Casimir bounds for Cr₉ as a heptagonal bipyramid

All 9 sites are Cr³⁺ (s = 3/2). H = Σ J Sᵢ·Sⱼ over 21 bonds (model values, cm⁻¹):
J = 20 on 1–9, 2–8, 3–8, 4–8, 4–9, 5–8, 5–9, 6–8, 6–9, 7–9
J = 16 on 1–7, 2–3, 3–4, 6–7
J = 10 on 1–2, 4–5, 5–6
J = 8 on 1–8, 2–9, 3–9, 7–8
Bound E₀, the lowest of its 262,144 energies, by splitting H into solvable pieces.

Bounds are rounded outwards (lower ones down, upper ones up). Gaps, the slack and its shares come from the printed numbers.

If H is a sum of pieces, E₀ is at least the sum of their lowest eigenvalues. S(A) sums the spins on the sites A, so S(A)² = Σ s(s+1) + 2Σ Sᵢ·Sⱼ. Two such spins of sizes a and b, coupled to c (written a ⊗ b → c), have S(A)·S(B) = [c(c+1) − a(a+1) − b(b+1)]/2. Images are under (1 2)(3 7)(4 6)(8 9).

Minimizing each bond, E₀ ≥ −3×10×(3/2)×(3/2 + 1) − 4×16×(3/2)×(3/2 + 1) − 4×8×(3/2)×(3/2 + 1) − 10×20×(3/2)×(3/2 + 1) = −1222.5. That would need S₈·S(1…7) = −7×3.75 = −26.25, below its minimum −17.25.

A star is a site with some of its neighbours. A linear program shares the couplings among stars:
  3 S₈·S(1,2,4,5,6) ≥ −3×(3/2)×(15/2 + 1) = −38.25; likewise S₉·S(1,2,4,5,6)
  12 S₈·S(2…6) ≥ −12×(3/2)×(15/2 + 1) = −153; likewise S₉·S(1,4,5,6,7)
  5 S₁·S(2,7,8,9) ≥ −5×(3/2)×(6 + 1) = −52.5; likewise S₂·S(1,3,8,9)
  8 S₃·S(2,4,8,9) ≥ −8×(3/2)×(6 + 1) = −84; likewise S₇·S(1,6,8,9)
  5 S₄·S(3,5,8,9) ≥ −5×(3/2)×(6 + 1) = −52.5; likewise S₆·S(5,7,8,9)
  5 S₅·S(4,6,8,9) ≥ −5×(3/2)×(6 + 1) = −52.5
  3 S₃·S(2,4) ≥ −3×(3/2)×(3 + 1) = −18; likewise S₇·S(1,6)
Pairs in several pieces get their full J: 2×5 = 10 on 1–2, 4–5; 8 + 5 + 3 = 16 on 1–7, 3–4; 5 + 3 = 8 on 1–8; 12 + 5 + 3 = 20 on 1–9, 4–8, 4–9, 5–8; 12 + 8 = 20 on 3–8 (and pairs equivalent by symmetry). So E₀ ≥ −2×38.25 − 2×153 − 2×52.5 − 2×84 − 2×52.5 − 52.5 − 2×18 = −849. No weights do better: ⟨Sᵢ·Sⱼ⟩ = −2.25 on 1–2, 1–8, 1–9, 2–8, 2–9, 3–4, 3–8, 3–9, 4–8, 6–7, 6–9, 7–8, 7–9; −3.75 on 1–7, 2–3; −2.625 on 4–5, 5–6, 5–8, 5–9; −3.375 on 4–9, 6–8 obeys all such inequalities at this energy. But it makes S(4,5,9)² = 11.25 + 2×(−2×2.625 − 3.375) = −6, below its minimum 0.75.

Adding triangles:
  2 S₈·S(1,2,4,5,6) ≥ −2×(3/2)×(15/2 + 1) = −25.5; likewise S₉·S(1,2,4,5,6)
  6 S₈·S(4,5,6) ≥ −6×(3/2)×(9/2 + 1) = −49.5; likewise S₉·S(4,5,6)
  2.5 S(1,2,8)² ≥ 2.5×(1/2)×(3/2) = 1.875; likewise S(1,2,9)²
  0.5 S(1,7,8)² ≥ 0.5×(1/2)×(3/2) = 0.375; likewise S(2,3,9)²
  6.5 S(1,7,9)² ≥ 6.5×(1/2)×(3/2) = 4.875; likewise S(2,3,8)²
  2 S₃·S(2,4) ≥ −2×(3/2)×(3 + 1) = −12; likewise S₇·S(1,6)
  3.5 S(3,4,8)² ≥ 3.5×(1/2)×(3/2) = 2.625; likewise S(6,7,9)²
  3.5 S(3,4,9)² ≥ 3.5×(1/2)×(3/2) = 2.625; likewise S(6,7,8)²
  2.5 S(4,5,8)² ≥ 2.5×(1/2)×(3/2) = 1.875; likewise S(5,6,9)²
  2.5 S(4,5,9)² ≥ 2.5×(1/2)×(3/2) = 1.875; likewise S(5,6,8)²
  2 S₅·S(8,9) ≥ −2×(3/2)×(3 + 1) = −12
Pairs in several pieces get their full J: 2×5 = 10 on 1–2, 4–5; 13 + 2 + 1 = 16 on 1–7; 5 + 2 + 1 = 8 on 1–8; 13 + 5 + 2 = 20 on 1–9; 2×7 + 2 = 16 on 3–4; 13 + 7 = 20 on 3–8; 7 + 1 = 8 on 3–9; 7 + 6 + 5 + 2 = 20 on 4–8, 4–9; 6 + 2×5 + 2×2 = 20 on 5–8 (and pairs equivalent by symmetry). Subtract the squares' s(s+1) terms, 129×3.75 = 483.75. So E₀ ≥ −2×25.5 − 2×49.5 + 2×1.875 + 2×0.375 + 2×4.875 − 2×12 + 2×2.625 + 2×2.625 + 2×1.875 + 2×1.875 − 12 − 483.75 = −637.5. Bicliques such as S(8,9)·S(1…7) gain nothing.

S(A)², S(B)² and S(A)·S(B) commute, so mixed pieces are solvable too, bonded or not:
  8 S₈·S(1…7) + 1.05 S(1…7)² is least at 3/2 ⊗ 11/2 → 4: 8×(−9.75) + 1.05×35.75 = −40.4625 [2 images]
  12 S₈·S(2…6) + 1.65 S(2…6)² is least at 3/2 ⊗ 9/2 → 3: 12×(−8.25) + 1.65×24.75 = −58.1625 [2 images]
  −2.5 S(1,2)·S(4,5,6) + 2.1 S(1,2)² + 0.4 S(4,5,6)² is least at 2 ⊗ 9/2 → 13/2: −2.5×9 + 2.1×6 + 0.4×24.75 = 0
  −2 S(3,4)·S(1,5,6) + 2.2 S(3,4)² + 0.2 S(1,5,6)² is least at 2 ⊗ 9/2 → 13/2: −2×9 + 2.2×6 + 0.2×24.75 = 0.15 [2 images]
  −2.1 S(3,4)·S(1,6,7) + 0.9 S(3,4)² + 0.75 S(1,6,7)² is least at 3 ⊗ 7/2 → 13/2: −2.1×10.5 + 0.9×12 + 0.75×15.75 = 0.5625 [2 images]
  −1.7 S₄·S(1,2,6,7) + 0.4 S(1,2,6,7)² is least at 3/2 ⊗ 3 → 9/2: −1.7×4.5 + 0.4×12 = −2.85 [2 images]
  −0.9 S₁·S(3,6) + 0.2 S(3,6)² is least at 3/2 ⊗ 3 → 9/2: −0.9×4.5 + 0.2×12 = −1.65 [2 images]
  −5.4 S₅·S(1,7) + 3.1 S(1,7)² is least at 3/2 ⊗ 1 → 5/2: −5.4×1.5 + 3.1×2 = −1.9 [2 images]
  −5.1 S₁·S₆ ≥ −5.1×(3/2)×(3/2) = −11.475; likewise S₂·S₄
  −0.1 S₃·S₅ ≥ −0.1×(3/2)×(3/2) = −0.225; likewise S₅·S₇
Pairs in several pieces get their full J: 4.2 + 2×2.1 + 2×0.8 = 10 on 1–2; 2×2.1 + 0.8 − 0.9 − 2 − 2.1 = 0 on 1–3; 3.3 + 2×2.1 + 0.8 − 1.7 − 2 − 2.1 − 2.5 = 0 on 1–4; 3.3 + 2×2.1 + 0.4 − 2.5 − 5.4 = 0 on 1–5; 3.3 + 2×2.1 + 1.5 + 0.8 + 0.4 − 0.9 − 1.7 − 2.5 − 5.1 = 0 on 1–6; 6.2 + 3.3 + 2×2.1 + 1.5 + 0.8 = 16 on 1–7; 12 + 8 = 20 on 1–9, 3–8, 4–8, 4–9, 5–8; 4.4 + 3.3 + 2×2.1 + 1.8 + 1.5 + 0.8 = 16 on 3–4; 3.3 + 2×2.1 − 0.1 − 2 − 5.4 = 0 on 3–5; 3.3 + 2×2.1 + 0.4 − 1.7 − 2 − 2×2.1 = 0 on 3–6; 2×2.1 − 2×2.1 = 0 on 3–7; 2×3.3 + 2×2.1 + 0.8 + 0.4 − 2 = 10 on 4–5; 2×3.3 + 2×2.1 + 0.8 − 2×1.7 − 2×2 − 2×2.1 = 0 on 4–6 (and pairs equivalent by symmetry). Subtract the squares' s(s+1) terms, 71.1×3.75 = 266.625. So E₀ ≥ −2×40.4625 − 2×58.1625 + 2×0.15 + 2×0.5625 − 2×2.85 − 2×1.65 − 2×1.9 − 2×11.475 − 2×0.225 − 266.625 = −498.65.

Any state's mean energy bounds E₀ from above. A collinear state with 3, 7, 8, 9 down frustrates 1–2, 3–8, 3–9, 4–5, 5–6, 7–8, 7–9 and gives −8×45 − 4×36 − 2×18 + 2×18 + 3×22.5 + 2×45 = −346.5. In a coupled state Sᵢ acts as gᵢS(A) (projection theorem), with g = 1 at first. Joining A to B adds the energy K times the product S(A)·S(B), where K = Σ J gᵢgⱼ over the bonds between them:
  Align S(1,6) to 3: g = 1/2.
  Align S(2,4) to 3: g = 1/2.
  Align S(8,9) to 3: g = 1/2.
  S(2,4) with S₃, 3 ⊗ 3/2 → 3/2: product (3.75 − 12 − 3.75)/2 = −6, K = 2×16×(1/2) = 16, energy −96; g scales by (12 − 6)/3.75 = 8/5 and −3/5.
  S(2,3,4) with S₅, 3/2 ⊗ 3/2 → 3: product (12 − 3.75 − 3.75)/2 = 2.25, K = 10×(4/5) = 8, energy 18; g scales by 1/2 and 1/2.
  S(1,6) with S₇, 3 ⊗ 3/2 → 3/2: product (3.75 − 12 − 3.75)/2 = −6, K = 2×16×(1/2) = 16, energy −96; g scales by (12 − 6)/3.75 = 8/5 and −3/5.
  S(1,6,7) with S(2,3,4,5), 3/2 ⊗ 3 → 9/2: product (24.75 − 3.75 − 12)/2 = 4.5, K = 10×(2/5)×(4/5) + 10×(1/2)×(4/5) = 7.2, energy 32.4; g scales by (3.75 + 4.5)/24.75 = 1/3 and 2/3.
  S(1…7) with S(8,9), 9/2 ⊗ 3 → 3/2: product (3.75 − 24.75 − 12)/2 = −16.5, K = 2×8×(4/15)×(1/2) + 6×20×(4/15)×(1/2) + 2×20×(−1/5)×(1/2) + 2×8×(−1/5)×(1/2) + 2×20×(1/3)×(1/2) = 19.2, energy −316.8.
So E₀ ≤ −2×96 + 18 + 32.4 − 316.8 = −458.4, with S = 3/2.

method | certified E₀ | relative gap to −472.60
21 bonds | ≥ −1222.50 | 159%
+ 317 stars | ≥ −849.00 | 80%
+ 14 triangles | ≥ −637.50 | 35%
+ 141 bicliques | ≥ −637.50 | 35%
19 pieces as above | ≥ −498.65 | 5.5%
best mixed pieces found (0.4 s) | ≥ −496.13 | 5.0%
SDP, ⟨O†O⟩ ≥ 0 for O linear in the spins (20 moments, <0.1 s) | ≥ −641.38 | 36%
SDP, O quadratic (366 moments, 0.2 s) | ≥ −480.05 | 1.6%
collinear | ≤ −346.50 | 27%
coupled | ≤ −458.40 | 3.0%
matrix-product state (80 multiplets kept, S = 5/2, 1 s) | ≤ −472.60 | 0

Uncertified ⟨Sᵢ·Sⱼ⟩, averaged over images, in the matrix-product state (coupled state in brackets): −0.65 (1.44) on 1–2, −2.58 (−3.00) on 1–7, −1.39 (−2.20) on 1–8, −1.51 (−2.20) on 1–9, −1.86 (−3.00) on 3–4, 0.04 (1.65) on 3–8, 0.20 (1.65) on 3–9, 1.70 (1.80) on 4–5, −2.13 (−2.20) on 4–8, −2.22 (−2.20) on 4–9, −2.66 (−2.75) on 5–8. The last split's slack, −472.6 + 498.65 = 26.05, divides among its pieces by how far their means in that state (from unrounded correlations) exceed their minima:
piece | mean | minimum | share with images
−2.1 S(3,4)·S(1,6,7) + 0.9 S(3,4)² + 0.75 S(1,6,7)² | 3.2 | 0.5625 | 20%
−5.4 S₅·S(1,7) + 3.1 S(1,7)² | 0.57 | −1.9 | 19%
12 S₈·S(2…6) + 1.65 S(2…6)² | −56.2 | −58.1625 | 15%
−2 S(3,4)·S(1,5,6) + 2.2 S(3,4)² + 0.2 S(1,5,6)² | 2.0 | 0.15 | 14%
−2.5 S(1,2)·S(4,5,6) + 2.1 S(1,2)² + 0.4 S(4,5,6)² | 3.2 | 0 | 12%
−5.1 S₁·S₆ | −10.55 | −11.475 | 7%
−1.7 S₄·S(1,2,6,7) + 0.4 S(1,2,6,7)² | −2.20 | −2.85 | 5%
8 S₈·S(1…7) + 1.05 S(1…7)² | −40.11 | −40.4625 | 3%
−0.9 S₁·S(3,6) + 0.2 S(3,6)² | −1.31 | −1.65 | 3%
−0.1 S₃·S₅ | −0.01 | −0.225 | 2%